Critical couplings of the finite-range well r − 1 − ln r in two dimensions, from Birman–Schwinger traces

In the continuum in two dimensions, H = −∇² − g v(r) (ħ = 1, mass ½), with v(r) = r − 1 − ln r for r < 1 and v = 0 beyond. Bound states with |m| = 1 appear at couplings g₁ < g₂ < …. Bound the first two from the sums Tₙ = Σⱼ gⱼ⁻ⁿ, then repeat for |m| = 2 and for |m| = 3.

Bounds are rounded outwards (lower ones down, upper ones up). Percentages come from the printed numbers.

At zero energy the radial function is r f, with f″ + 3f′/r = −g v f and f(0) = 1. It joins 1/r at r = 1 when the Jost function D(g) = f(1) + f′(1)/2 vanishes. In f = Σ(−g)ⁿfₙ, with f₀ = 1, the step from v fₙ to fₙ₊₁ turns r^p into r^(p+2)/((p + 2)(p + 4)). Logarithms follow by differentiating in p. With D = Σ(−g)ⁿdₙ, so that dₙ₊₁ = ∫₀¹ r v fₙ dr/2:

v f₀ = −1 − ln(r) + r
f₁ = −r²/32 − r² ln(r)/8 + r³/15
d₁ = −1/4 + 1/8 + 1/6 = 1/24 ≈ 0.04166667
v f₁ = r²/32 + 5r² ln(r)/32 + r² ln²(r)/8 − 47r³/480 − 23r³ ln(r)/120 + r⁴/15
f₂ = −r⁴/27648 + 5r⁴ ln(r)/2304 + r⁴ ln²(r)/192 − 541r⁵/588000 − 23r⁵ ln(r)/4200 + r⁶/720
d₂ = 1/256 − 5/1024 + 1/512 − 47/4800 + 23/6000 + 1/180 = 661/1152000 ≈ 0.0005737847
d₃ ≈ 3.907048×10⁻⁶, d₄ ≈ 1.580985×10⁻⁸, d₅ ≈ 4.231519×10⁻¹¹, d₆ ≈ 8.037809×10⁻¹⁴

Decimals are shown rounded, and later steps use unrounded values. D is the determinant Π(1 − g/gⱼ) of a positive kernel, so T₁ = d₁, T₂ = d₁T₁ − 2d₂, and so on by Newton's identities:

T₂ = 1/576 − 661/576000 = 113/192000 ≈ 0.0005885417
T₃ = 113/4608000 − 661/27648000 + 259361/22127616000 = 8189/663828480 ≈ 0.00001233602
T₄ ≈ 5.140007×10⁻⁷ − 3.376962×10⁻⁷ + 1.627937×10⁻⁷ − 6.323941×10⁻⁸ ≈ 2.758588×10⁻⁷
T₅ ≈ 6.268191×10⁻⁹, T₆ ≈ 1.430646×10⁻¹⁰

Positivity means Tₙ^(−1/n) < g₁ < Tₙ₋₁/Tₙ. By Bonferroni's inequalities, the first zero of D cut off at order n is a lower bound for odd n and an upper one for even n. A validated node count gives 43.73231 < g₁ < 43.73232, and brackets give each printed bound's relative error, from the middle of that interval.

n | Tₙ^(−1/n) | Tₙ₋₁/Tₙ | zero at order n
1 | 24.0 (45%) | none | 24.0 (45%)
2 | 41.2 (5.8%) | 70.8 (62%) | none
3 | 43.27 (1.1%) | 47.8 (9.3%) | 40.0 (8.5%)
4 | 43.634 (0.22%) | 44.72 (2.3%) | 44.48 (1.7%)
5 | 43.709 (0.053%) | 44.01 (0.63%) | 43.675 (0.13%)
6 | 43.7264 (0.014%) | 43.814 (0.19%) | 43.7359 (0.0082%)

Four traces also define a 2×2 Ritz problem, (T₁ − gT₂)(T₃ − gT₄) = (T₂ − gT₃)², or g² − 416.0195g + 16470.32 = 0. Its roots G₁ ≈ 44.3096 and G₂ ≈ 371.71 give g₁ ≤ 44.31, 1.7 times closer than T₃/T₄, and g₂ ≤ 372. Taking G₂⁻⁴ ≈ 5.238×10⁻¹¹ out of T₄ raises that trace's bound from 43.6343 to g₁ ≥ 43.6363, which removes 2.0% of its error. Taking G₁⁻² ≈ 0.00050934 out of T₂ gives g₂ ≥ 112, which is 22% below the node count's g₂ ≈ 143.82.

For |m| = 2, the divisor is (p + 2)(p + 6) and D = f(1) + f′(1)/4:
v f₀ = −1 − ln(r) + r
f₁ = −r²/36 − r² ln(r)/12 + r³/21
d₁ = −1/8 + 1/16 + 1/12 = 1/48 ≈ 0.02083333
v f₁ = r²/36 + r² ln(r)/9 + r² ln²(r)/12 − 19r³/252 − 11r³ ln(r)/84 + r⁴/21
f₂ = 5r⁴/36864 + 7r⁴ ln(r)/4608 + r⁴ ln²(r)/384 − 131r⁵/170100 − 11r⁵ ln(r)/3780 + r⁶/1260
d₂ = 1/576 − 1/576 + 1/1536 − 19/5040 + 11/8400 + 1/504 = 47/268800 ≈ 0.0001748512
d₃ ≈ 8.145522×10⁻⁷, d₄ ≈ 2.429830×10⁻⁹
T₂ = 1/2304 − 47/134400 = 17/201600 ≈ 0.00008432540
T₃ = 17/9676800 − 47/12902400 + 259547/106212556800 = 3949/7080837120 ≈ 5.577024×10⁻⁷
T₄ ≈ 1.16188004×10⁻⁸ − 1.47443960×10⁻⁸ + 1.69698365×10⁻⁸ − 9.7193203×10⁻⁹ ≈ 4.124921×10⁻⁹
Then g² − 1057.163g + 122488.8 = 0, so 124.7 ≤ g₁ ≤ 132.5 and, from T₃, 198 ≤ g₂ ≤ 925.

For |m| = 3, the divisor is (p + 2)(p + 8) and D = f(1) + f′(1)/6:
v f₀ = −1 − ln(r) + r
f₁ = −3r²/128 − r² ln(r)/16 + r³/27
d₁ = −1/12 + 1/24 + 1/18 = 1/72 ≈ 0.01388889
v f₁ = 3r²/128 + 11r² ln(r)/128 + r² ln²(r)/16 − 209r³/3456 − 43r³ ln(r)/432 + r⁴/27
f₂ = 71r⁴/512000 + 27r⁴ ln(r)/25600 + r⁴ ln²(r)/640 − 1997r⁵/3484800 − 43r⁵ ln(r)/23760 + r⁶/1944
d₂ = 1/1024 − 11/12288 + 1/3072 − 209/103680 + 43/64800 + 1/972 = 2077/24883200 ≈ 0.00008346997
d₃ ≈ 2.936047×10⁻⁷, d₄ ≈ 6.884708×10⁻¹⁰
T₂ = 1/5184 − 2077/12441600 = 323/12441600 ≈ 0.00002596129
T₃ = 323/895795200 − 2077/1791590400 + 327470677/371781881856000 ≈ 8.208230×10⁻⁸
T₄ ≈ 1.1400319×10⁻⁹ − 2.1669882×10⁻⁹ + 4.0778425×10⁻⁹ − 2.7538833×10⁻⁹ ≈ 2.970029×10⁻¹⁰
Then g² − 2049.253g + 478938.5 = 0, so 240.9 ≤ g₁ ≤ 270 and, from T₃, 319 ≤ g₂ ≤ 1781.

In these two cases node counts give g₁ ≈ 126.38 and 248.00, and g₂ ≈ 272.25 and 439.23, so g₂/g₁ goes from 3.29 to 2.15 and 1.77. Bargmann's 1/T₁ now falls short of g₁ by 62% and 71%, and T₂^(−1/2) by 14% and 21%. These intervals don't order the second |m| = 1 level and the first |m| = 3 level, which the node count puts at g ≈ 143.82 and 248.00.